Forces and potentials from energy bounds for ¹A₁, ³A₁ and ³B₂ in LiH₂³⁺ (equilateral triangle, R = 2.5 bohr)

Two electrons move in the continuum around fixed nuclei: Li, H(1) and H(2) form an equilateral triangle of side R, where R = 2.5. In atomic units Ĥ = h₁ + h₂ + 1/r₁₂, with h = −∇²/2 − 3/r_Li − 1/r_H(1) − 1/r_H(2). Energies omit the nuclear repulsion, 1/2.5 + 2·3/2.5 = 2.8. The point group is C2v, with Li at (0, 0, 0.87), H(1) at (0, 1.25, −1.30) and H(2) at (0, −1.25, −1.30). In each of the sectors ¹A₁ (totally symmetric), ³A₁ and ³B₂ (transforming like y), the levels are E₀ ≤ E₁ ≤ …, with each multiplet counted once. What does an enclosure of E₀ prove about the exact state?

Bounds are rounded outwards (lower ones and ρ down, upper ones up), and the factor 2λ + 2c − s is rounded up. Relative widths come from the printed numbers.

Certified lower bounds on the levels of h include −5.308 (1a₁), −2.364 (2a₁), −2.034 (1b₂), −1.718 (3a₁), −1.574 (2b₂), −1.527 (4a₁) and −1.027 (3b₂). Their sums bound the levels of Ĥ, as the repulsion is positive. Bazley's projection, 1/r₁₂ ≥ (Q r₁₂ Q)⁻¹ with Q spanned by the pairs of 33 orbitals, restores part of it:

sector | some low configurations without repulsion | Bazley's E₀ ≥ | Bazley's E₁ ≥
¹A₁ | (1a₁)² −10.616, 1a₁ 2a₁ −7.672, 1a₁ 3a₁ −7.026 | −9.031 | −7.122
³A₁ | 1a₁ 2a₁ −7.672, 1a₁ 3a₁ −7.026, 1a₁ 4a₁ −6.835 | −7.159 | −6.451
³B₂ | 1a₁ 1b₂ −7.342, 1a₁ 2b₂ −6.882, 1a₁ 3b₂ −6.335 | −6.826 | −6.352

A normalized ψ of K correlated Gaussians has λ = ⟨Ĥ⟩ and r = (Ĥ − λ)ψ. Even with half its kinetic energy, h is certified to stay above −10.9. So with T the electrons' kinetic energy and any s > 0, Ĥ + c ≥ (T + s)/2 for c = 21.8 + s/2. Given ρ ≤ E₁ and μ ≥ ⟨r|(Ĥ + c)⁻¹|r⟩, the weighted Temple inequality bounds λ − E₀ by ε = μ(ρ + c)/(ρ − λ). Where Bazley's bound on E₀ is closer, ε is the distance to that. The part χ of ψ orthogonal to the exact state lies above ρ and has ⟨χ|Ĥ − E₀|χ⟩ ≤ ε, so ‖χ‖² ≤ b = ε/(ρ − λ) and ⟨χ|T|χ⟩ ≤ τ = 2ε + (2λ + 2c − s)b. By hydrogen's inequality ⟨χ|1/r|χ⟩ ≤ ‖χ‖‖∇χ‖, its 1/r₁₂ is at most √(bτ), and its Σ1/r over both electrons twice that. For an operator A ≥ 0, √⟨A⟩ obeys the triangle inequality, so the exact mean lies between the two values (√⟨ψ|A|ψ⟩ ± √⟨χ|A|χ⟩)², once the larger is divided by 1 − b. Each step is rounded outwards, with μ covering the rounding of λ, and each ± has one more unit in its last digit for the rounding of the root before it.

¹A₁ has ρ = −7.122, s = 5 and c = 24.3. Some smaller bases give:

K | λ | μ | ε | b | τ | √(T in ψ) ± √τ | exact T
16 | −8.8875 | 0.00187 | 0.0182 | 0.0104 | 0.306 | 2.693 ± 0.555 | [4.5, 10.7]
32 | −8.88829 | 0.000221 | 0.00215 | 0.00122 | 0.0359 | 2.693 ± 0.191 | [6.2, 8.4]
64 | −8.888382 | 1.25×10⁻⁵ | 0.000122 | 6.91×10⁻⁵ | 0.00203 | 2.6930 ± 0.0452 | [7.01, 7.50]

At K = 128 (20 s), λ = −8.8883867 and μ = 1.20×10⁻⁶. Rounding up, ε = 0.0000117, b = 0.0000117/1.7663867 = 6.63×10⁻⁶, τ = 2·0.0000117 + 25.83·6.63×10⁻⁶ = 0.000195 and √(bτ) = 3.60×10⁻⁵.

A | mean in ψ | its root ± √(bound in χ) | exact mean | relative width
T | 7.25200 | 2.6930 ± 0.0141 | [7.17, 7.33] | 2.2%
1/r₁₂ | 1.561483 | 1.24959 ± 0.00601 | [1.546, 1.577] | 2.0%
Σ1/r_Li | 5.361285 | 2.31544 ± 0.00850 | [5.321, 5.401] | 1.5%
Σ1/r_H(1) | 0.809005 | 0.89945 ± 0.00850 | [0.793, 0.825] | 4.0%

³A₁ has ρ = −6.451, s = 5 and c = 24.3. Some smaller bases give:

K | λ | μ | ε | b | τ | √(T in ψ) ± √τ | exact T
32 | −7.1457 | 0.000914 | 0.0133 | 0.0192 | 0.590 | 2.297 ± 0.770 | [2.3, 9.6]
64 | −7.14619 | 9.50×10⁻⁵ | 0.00244 | 0.00351 | 0.108 | 2.297 ± 0.330 | [3.8, 7.0]
128 | −7.146229 | 1.04×10⁻⁵ | 0.000268 | 0.000386 | 0.0119 | 2.297 ± 0.111 | [4.7, 5.9]

At K = 256 (71 s), λ = −7.1462328 and μ = 2.35×10⁻⁶. Rounding up, ε = 0.0000604, b = 0.0000604/0.6952328 = 8.69×10⁻⁵, τ = 2·0.0000604 + 29.31·8.69×10⁻⁵ = 0.00267 and √(bτ) = 0.000482.

A | mean in ψ | its root ± √(bound in χ) | exact mean | relative width
T | 5.27537 | 2.2968 ± 0.0518 | [5.04, 5.52] | 9.1%
1/r₁₂ | 0.48104 | 0.6936 ± 0.0221 | [0.450, 0.513] | 13%
Σ1/r_Li | 3.52122 | 1.8765 ± 0.0312 | [3.40, 3.64] | 6.8%
Σ1/r_H(1) | 1.16949 | 1.0814 ± 0.0312 | [1.10, 1.24] | 12%

³B₂ has ρ = −6.352, s = 5 and c = 24.3. Some smaller bases give:

K | λ | μ | ε | b | τ | √(T in ψ) ± √τ | exact T
32 | −6.8104 | 0.00102 | 0.0156 | 0.0341 | 1.06 | 2.32 ± 1.04 | [1, 12]
64 | −6.81092 | 9.09×10⁻⁵ | 0.00356 | 0.00776 | 0.240 | 2.317 ± 0.491 | [3.3, 8.0]
128 | −6.810964 | 1.06×10⁻⁵ | 0.000415 | 0.000905 | 0.0280 | 2.317 ± 0.169 | [4.6, 6.2]

At K = 256 (71 s), λ = −6.810967 and μ = 2.88×10⁻⁶. Rounding up, ε = 0.000113, b = 0.000113/0.458967 = 0.000247, τ = 2·0.000113 + 29.98·0.000247 = 0.00764 and √(bτ) = 0.00138.

A | mean in ψ | its root ± √(bound in χ) | exact mean | relative width
T | 5.37003 | 2.3173 ± 0.0876 | [4.97, 5.79] | 15%
1/r₁₂ | 0.46369 | 0.6809 ± 0.0373 | [0.41, 0.52] | 24%
Σ1/r_Li | 3.46626 | 1.8618 ± 0.0527 | [3.27, 3.67] | 12%
Σ1/r_H(1) | 1.12295 | 1.0597 ± 0.0527 | [1.01, 1.24] | 20%

The total energy E is E₀ ∈ [λ − ε, λ] plus the centres' own 2.8. The virial theorem gives the force on a uniform stretch, −R dE/dR = E + ⟨T⟩:

state | E | E + ⟨T⟩ | dE/dR | the frame tends to
¹A₁ | [−6.0884, −6.0883] | [1.0816, 1.2417] | [−0.497, −0.432] | expand
³A₁ | [−4.3463, −4.3462] | [0.6937, 1.1738] | [−0.47, −0.27] | expand
³B₂ | [−4.0111, −4.0109] | [0.9589, 1.7791] | [−0.72, −0.38] | expand

The exact means are ordered (with overlapping ones in braces) as follows.
T: {³B₂, ³A₁} < ¹A₁
1/r₁₂: {³B₂, ³A₁} < ¹A₁
Σ1/r_Li: {³B₂, ³A₁} < ¹A₁
Σ1/r_H(1): ¹A₁ < {³B₂, ³A₁}